Weighted clusters for the spin-1 Heisenberg model with single-ion anisotropy on a six-coordinated trigonal net, J = (1, 0.3), Δ = 1, D = 1

Spins 1 sit on an infinite six-coordinated trigonal net. Its 3D cell has three sites (A1 to A3), and A2(0,−1,1) is A2 shifted by (0,−1,1) cells. Each cell's nine bonds form two symmetry classes:
class 1, J₁ = 1: A1–A2(0,−1,1), A1–A3, A2–A3(0,1,1) (making chains)
class 2, J₂ = 0.3: A1–A2, A1–A2(−1,−1,0), A1–A3(−1,0,1), A1–A3(−1,−1,1), A2–A3, A2–A3(−1,0,0) (making a connected net)
H = Σ J (SˣᵢSˣⱼ + SʸᵢSʸⱼ + Δ SᶻᵢSᶻⱼ) + D Σ (Sᶻᵢ)² counts each bond once, with Δ = 1, D = 1 and ħ = 1. Bound the ground-state energy per site, e.

Bounds are rounded outwards (lower ones down, upper ones up). Gaps and percentages come from the printed numbers.

Let t₁, t₂ be the means of ⟨SˣSˣ + SʸSʸ⟩ over each class, z₁, z₂ those of ⟨SᶻSᶻ⟩ over each class and q that of ⟨(Sᶻ)²⟩ over the sites. Then e = t₁ + 0.6 t₂ + z₁ + 0.6 z₂ + q. One bond splits by its total Sᶻ, with levels −2, 1, −1, −1, 1, 1 in class 1; −0.6, 0.3, −0.3, −0.3, 0.3, 0.3 in class 2. (Sᶻ)² is 0 or 1. Term by term, e ≥ −2 − 2 × 0.6 = −3.2000.

Any state bounds e from above. These repeat a unit along the given cell vectors, perhaps with commuting or disjoint gates on top, so that interval arithmetic can evaluate them on the infinite lattice.
optimized unit | repeated by | e ≤
twelve unentangled spins | (1,2,0) (1,1,−2) (1,0,0) | −0.5986
two 6-site clusters | (1,2,0) (1,1,−2) (1,0,0) | −0.8101
two 6-site clusters joined by two 3-site gates | (1,2,0) (1,1,−2) (1,0,0) | −0.8564

For Anderson's cluster bound, spread one cell's total couplings, 3 for t₁, 1.8 for t₂, 3 for z₁, 1.8 for z₂ and 3 for q, over the matching terms in a cluster, to make an operator W. Averaged over its symmetry copies, ⟨W⟩ = 3e in the ground state, so e ≥ λ/3 for its lowest eigenvalue λ. The weights can be tuned, and other terms added with weights that cancel over equivalent places, since neither changes that average. These are five of 38 clusters tried with tuned weights, each the best trade-off of bound and simplicity in its size range, except IV, picked as a weaker contrast:
I, a class-2 bond with two of its nine neighbours: A1, A2, A3, A2(0,−1,1)
II, A1 with four of its six neighbours: A1, A2, A3(−1,−1,1), A3, A2(0,−1,1)
III, a triangle with four of its twelve neighbours: A1, A2, A3, A1(1,0,−1), A3(−1,−1,1), A2(0,−1,1), A2(0,−1,−1)
IV, A1 with four of its six neighbours and two further sites: A1, A2, A3(−1,−1,1), A3, A2(0,−1,1), A3(0,1,1), A2(−1,−2,0)
V, a triangle with six of its twelve neighbours: A1, A2, A3, A1(1,0,−1), A3(−1,−1,1), A2(0,−1,1), A2(0,−1,−1), A3(−1,0,0), A1(1,1,0)

The table has certified lower bounds on e, with the number of free weights in brackets. The gap is from a row's best bound to the best trial state's energy, relative to 1.5231, that state's depth below the infinite-temperature energy 2/3.
cluster | sites | bonds by class | equal weights | tuned weights | added pair terms | added three-site terms | gap | seconds
I | 4 | 2+2 | −1.2341 | −1.0738 (7) | −1.0704 (9) | −1.0680 (13) | 14% | 0.3
II | 5 | 2+4 | −1.2565 | −1.0408 (4) | −1.0408 (5) | −1.0407 (7) | 12% | 0.5
III | 7 | 3+6 | −1.2342 | −0.9903 (9) | −0.9902 (15) | −0.9892 (47) | 8.7% | 5
IV | 7 | 4+4 | −1.2792 | −1.0407 (7) | −1.0406 (9) | −1.0405 (11) | 12% | 2
V | 9 | 3+8 | −1.3954 | −0.9903 (12) | −0.9902 (22) | not run | 8.8% | 28
On III, tuned weights close 65% of the gap from −1.2342, added pair terms 0.026% and added three-site terms 0.26%.

Number the sites of III from 1 to 7. Each row's terms share its weight evenly.
for | terms | equal weight | mean in a ground state of that W | tuned weight
t₁ | 1–3 | 1 | −0.881 | 1.625
t₁ | 1–6, 3–7 | 2 | −1.254 | 1.375
t₂ | 1–2, 2–3 | 0.6 | −0.135 | 0.992
t₂ | 1–5, 3–4 | 0.6 | 0.057 | 0.462
t₂ | 4–7, 5–6 | 0.6 | −0.167 | 0.346
z₁ | 1–3 | 1 | −0.250 | 1.255
z₁ | 1–6, 3–7 | 2 | −0.404 | 1.745
z₂ | 1–2, 2–3 | 0.6 | −0.005 | 0.768
z₂ | 1–5, 3–4 | 0.6 | 0.003 | 0.71
z₂ | 4–7, 5–6 | 0.6 | −0.008 | 0.322
q | 1, 3 | 6/7 | 0.540 | 2.718
q | 2 | 3/7 | 0.017 | 0.002
q | 4, 5 | 6/7 | 0.010 | 0.034
q | 6, 7 | 6/7 | 0.490 | 0.246
Equal weights let q be 0.010 on site 4 but 0.540 on the equivalent site 1. Tuning gives these two terms the weights 0.017 and 1.4, and both means become 0.446 in a mixture of the tuned W's lowest states. For total Sᶻ = 0, 1, 2, 3, 4, W's lowest levels are −2.9709, −2.9708, −2.9707, −2.9434, −2.5694, and no other sector goes below the least of them. With these rounded weights, interval Cholesky factorization proves W ≥ −2.9709, so e ≥ −0.9903.

The best lower bound is the table's entry for III with added three-site terms, whose certificate isn't printed. So −0.9892 ≤ e ≤ −0.8564, which is 0.2578 to 0.3906 below the unentangled state's −0.5986. Diagonalizing 9 sites with periods (2,1,0) (1,2,0) (0,0,1) gives an uncertified −0.5925, which the upper bound rules out for the infinite lattice.
uncertified mean | optimum of cluster III | best trial state | difference × coefficient in e
t₁ | −1.1037 | −1.0631 | 0.0406
t₂ | −0.1011 | −0.0483 | 0.0317
z₁ | −0.2468 | −0.1950 | 0.0518
z₂ | −0.0397 | 0.0000 | 0.0238
q | 0.4458 | 0.4306 | −0.0152
The last column adds up to 0.1327, which differs from cluster III's gap of 0.1328 owing to rounding.

Retuning cluster III, without added terms, at other values of D gives these bounds, beside some of its uncertified means:
D | e ≥ | q
0.25 | −1.3871 | 0.61
0.5 | −1.2410 | 0.56
0.75 | −1.1087 | 0.50
1.25 | −0.8855 | 0.39
1.5 | −0.7937 | 0.34
2 | −0.6460 | 0.25
Used as a trial state at another D, the original ground state has energy e + (q)(D − 1), which can't be below that row's bound. Since e ≤ −0.8564, D = 2 gives q ≥ (−0.6460 + 0.8564)/1 ≥ 0.210 and D = 0.25 gives q ≤ (−1.3871 + 0.8564)/(−0.75) ≤ 0.708.